Casimir inequalities for a spin-½ Heisenberg strip with five sites and two triangles per cell

Each cell n ∈ ℤ has spins aₙ, bₙ, cₙ, dₙ and fₙ of length ½ (ħ = 1), and

H = Σₙ [aₙ·bₙ + aₙ·cₙ + bₙ·cₙ + cₙ·dₙ + cₙ·fₙ + cₙ·aₙ₊₁ + dₙ·fₙ].

Bound the ground-state energy per cell, e, in exact rationals by adding angular momenta.

Bounds and percentage ranges are rounded outwards (lower ends down, upper ends up), but a fraction's decimal after ≈ is rounded to the nearest. The gap and percentages come from the printed bounds.

Averaged over n, let x = ⟨aₙ·bₙ⟩, y = ⟨aₙ·cₙ⟩, z = ⟨bₙ·cₙ⟩, u = ⟨cₙ·dₙ + cₙ·fₙ⟩/2, v = ⟨cₙ·aₙ₊₁⟩ and w = ⟨dₙ·fₙ⟩, so that e = x + y + z + 2u + v + w. A block here is two groups of spins, with one coupling inside each and one between them. The pairs in a group of total length A add up to [A(A + 1) − Σs(s + 1)]/2, and groups of lengths A ≥ B have a scalar product in [−B(A + 1), AB]. A block's lowest level, averaged over its images under the lattice's symmetries, is a linear inequality on the means, and a linear program combines these.

Single bonds give x ≥ −3/4, y ≥ −3/4, z ≥ −3/4, u ≥ −3/4, v ≥ −3/4 and w ≥ −3/4, so e ≥ −3/4 − 3/4 − 3/4 − 3/2 − 3/4 − 3/4 = −21/4 = −5.25.

Blocks of three spins:
- (a₁ + b₁ + c₁)² ≥ 3/4 (spin ½ or more) puts its three pairs' sum at or above (3/4 − 3×3/4)/2, so x + y + z ≥ −3/4 (the last optimum had −9/4).
- (c₁ + d₁ + f₁)² ≥ 3/4 (spin ½ or more) puts its three pairs' sum at or above (3/4 − 3×3/4)/2, so 2u + w ≥ −3/4 (was −9/4).
Then e = (x + y + z) + (2u + w) + v ≥ −3/4 − 3/4 − 3/4 = −9/4 = −2.25. An optimal point is x = −1/4, y = −1/4, z = −1/4, u = 0, v = −3/4, w = −3/4. Such blocks of four, five or six gain nothing in x, y, z, u, v and w alone.

Bring in the uncoupled p = ⟨cₙ·bₙ₊₁⟩ and q = ⟨cₙ·cₙ₊₁⟩, which must cancel in the end:
- With c₁ + b₂ + c₂ of length ½ or 3/2, 3 a₂·(c₁ + b₂ + c₂) + c₁·b₂ + c₁·c₂ + b₂·c₂ is at least −9/4 − 3/4 = −3 or −15/4 + 3/4 = −3, so 3x + 3y + z + 3v + p + q ≥ −3.
- c₁·(b₁ + a₂) ≥ −½×(1 + 1), so z + v ≥ −1.
- With b₂ + c₂ of length 0 or 1, −2 c₁·(b₂ + c₂) + b₂·c₂ is at least 0 − 3/4 = −3/4 or −1 + 1/4 = −3/4, so z − 2p − 2q ≥ −3/4.
Then e = (1/3)(x + y + z) + (2/9)(3x + 3y + z + 3v + p + q) + (1/3)(z + v) + (1/9)(z − 2p − 2q) + (2u + w) ≥ −1/4 − 2/3 − 1/3 − 1/12 − 3/4 = −25/12 ≈ −2.0833. An optimal point is x = −1/12, y = −1/4, z = −5/12, u = 0, v = −7/12, w = −3/4, p = 1/12, q = 1/12.

All two-group blocks of up to six among seven consecutive spins (ordered a₁, b₁, c₁, d₁, f₁, a₂, …), with 22 unknowns, stay at −25/12. The uncoupled p and q were picked with hindsight, by trying subsets of the means in this program's certificate.

From above, take products of blocks in which two groups at full length are coupled to their least total spin. The projection theorem gives the moments, and a bond between blocks has their product. Periods of 1 and 2 cells were searched.
- Single spins, repeated every cell: point a₁, d₁, f₁ up and b₁, c₁ down. Then x = −1/4, y = −1/4, z = 1/4, u = −1/4, v = −1/4 and w = 1/4, so e ≤ −3/4 = −0.75.
- Pairs, repeated every two cells: couple a₁ with b₁ to a singlet, so that ⟨a₁·b₁⟩ = −3/4; likewise c₁ with a₂; likewise d₁ with f₁; likewise b₂ with c₂; likewise d₂ with f₂. Then x = (−3/4 + 0)/2 = −3/8, y = 0, z = (0 − 3/4)/2 = −3/8, u = 0, v = (−3/4 + 0)/2 = −3/8 and w = −3/4, so e ≤ −15/8 = −1.875.
- Up to five spins: nothing lower was found.

Numerically, weighted clusters of 13 spins certify e ≥ −1.987 (0.2 s for the best cluster tried), and a matrix-product state of bond dimension 32 certifies e ≤ −1.960 (1 s). The gap between the rational bounds −25/12 and −15/8 is 0.208, about 11% of |e| ≈ 1.960. By the numerical bounds, the rational lower bound's own error is 46 to 60% of that gap.

The matrix-product state has x = −0.3436, y = 0.0127, z = −0.3436, u = 0.0000, v = −0.5359, w = −0.7500, p = 0.1461 and q = −0.0080 (uncertified). Its excess over −25/12 is the sum of each inequality's slack times its multiplier:

inequality | slack | multiplier | product
x + y + z ≥ −3/4 | 0.0755 | 1/3 | 0.0252
3x + 3y + z + 3v + p + q ≥ −3 | 0.1941 | 2/9 | 0.0431
z + v ≥ −1 | 0.1205 | 1/3 | 0.0402
z − 2p − 2q ≥ −3/4 | 0.1302 | 1/9 | 0.0145
2u + w ≥ −3/4 | 0.0000 | 1 | 0.0000

These products, from the rounded means, add up to 0.1230.

With coupling J on the w bonds, e = x + y + z + 2u + v + Jw. Keep to coupled pairs. Other blocks then matter too:
- c₁·(d₁ + a₂) ≥ −½×(1 + 1), so u + v ≥ −1.
- c₁·(d₁ + f₁ + a₂) ≥ −½×(3/2 + 1), so 2u + v ≥ −5/4.

J | optimal x, y, z, u, v, w | e ≥
0 to 1 | −1/4, −1/4, −1/4, −1/4, −3/4, −1/4 | −2 − (1/4)J
1 to 4 | −1/4, −1/4, −1/4, 0, −3/4, −3/4 | −3/2 − (3/4)J